Is there a gap in a qutrit chain with the moves 01 ↔ 10 and 02 ↔ 20?

Each site of an infinite chain has the states |0⟩, |1⟩, |2⟩, and H = Σhᵢ, where hᵢ acts on 2 consecutive sites as P₁ + 3P₂ + 2P₃, with orthogonal projectors on
P₁: |01⟩ − 3|10⟩
P₂: |02⟩ + 3|20⟩
P₃: |21⟩
Bound Δ, the infimum of the positive spectrum over all finite defects and domain walls between zero-energy states.

All bounds are rounded outwards (lower ones down, upper ones up). The percentage after “at least” comes from the printed bounds, and is rounded down.

The moves conserve the counts N(1) and N(2). Up to period 3, the repeating patterns on which no term acts are 0, 1 and 2.

Upper bounds. H maps a finite defect in such patterns only to other shapes and positions of it, and any positive level among these is at least Δ (z is the Bloch phase per step, tried at ±1). A search of hundreds of defects for low levels gave these examples:
- …222 111… cannot move. On it H = 2.
- …000 2 000… only hops, in steps of 1. On it 10H = 30 + 9z + 9z⁻¹. At z = −1 this is 6/5.
- …000 1 000… only hops, in steps of 1. On it 10H = 10 − 3z − 3z⁻¹. At z = 1 this is 2/5.

On 3 sites, h₁+h₂ splits the strings on which it acts into connected classes:
001 010 100 (and 1 more with this spectrum): [[1,−3,0], [−3,10,−3], [0,−3,9]]/10, eigenvalues 0, 7/10, 13/10
002 020 200 (and 1 more with this spectrum): [[3,9,0], [9,30,9], [0,9,27]]/10, eigenvalues 0, 21/10, 39/10
012 102 120: [[1,−3,0], [−3,12,9], [0,9,27]]/10, characteristic polynomial x(100x² − 400x + 273), eigenvalues 0, (20 − √127)/10, (20 + √127)/10
021 201 210: [[23,9,0], [9,28,−3], [0,−3,29]]/10, characteristic polynomial 100x³ − 800x² + 2033x − 1612, eigenvalues 1.59, 2.84, 3.57
121 (and 3 more with this spectrum): 2

Lower bounds. Let εₘ be the least nonzero level of m consecutive terms with open ends. Terms more than 1 apart commute, so their products are ≥ 0, and ‖h‖ ≤ 3. Squaring the block and adding its translates, as Knabe did, then gives Δ ≥ (mεₘ − 3)/(m − 1). Gosset and Mozgunov's weights j(m + 1 − j) on the terms give (ε₇ − 1/4) at m = 7. A semidefinite program also finds a γ for which H² − γH splits into positive m-term pieces and positive distant products, so Δ ≥ γ.
m | largest matrix | εₘ ≥ | in the class of | Knabe | Gosset–Mozgunov | unknowns in the program | γ | seconds
2 | 3 | 7/10 | 001 | none | none | 3 | 0.399999 | 0.02
3 | 6 | 0.5757 | 0001 | none | none | – | not run | 0.01
4 | 10 | 0.5145 | 00001 | none | none | – | not run | 0.02
5 | 20 | 0.4803 | 000001 | none | 0.0565 | – | not run | 0.05
6 | 35 | 0.4594 | 0000001 | none | 0.143 | – | not run | 0.1
7 | 70 | 0.4456 | 00000001 | 0.0198 | 0.1956 | – | not run | 0.3

A short certificate, checked exactly, is M = {h₁,h₂} + ΣᵢΣ_P aᵢ(P) g(P) Pᵢ ≥ 0, where h = Σg(P) P:
projector | g | a₁, a₂ | g − Σa
P₁ | 1 | 3/10, 3/10 | 2/5
P₂ | 3 | 3/2, 11/10 | 2/5
P₃ | 2 | 1/2, 11/10 | 2/5
The anticommutators have total weight 1 at distance 1, as in H², and farther terms commute and have products ≥ 0. So the translates of M add up to at most H² − (2/5)H, and Δ ≥ 2/5. On each class of connected states on which a term acts, M is
001 010 100 (and 1 more with this spectrum): [[3,−12,9], [−12,48,−36], [9,−36,27]]/100, eigenvalues 0 (×2), 39/50
002 020 200 (and 1 more with this spectrum): [[33,126,81], [126,504,378], [81,378,405]]/100, characteristic polynomial x(2500x² − 23550x + 17199), eigenvalues 0, 0.798, 8.62
012 102 120: [[3,−18,−27], [−18,114,180], [−27,180,297]]/100, characteristic polynomial x(5000x² − 20700x + 819), eigenvalues 0, 0.0400, 4.10
021 201 210: [[385,324,−27], [324,462,−150], [−27,−150,487]]/100, eigenvalues 0.807, 4.49, 8.05
121 (and 1 more with this spectrum): 11/5
211 (and 1 more with this spectrum): 1

The certificate meets the last defect's level, so Δ = 2/5 exactly. The level ε₇ exceeds Δ by at least 11%.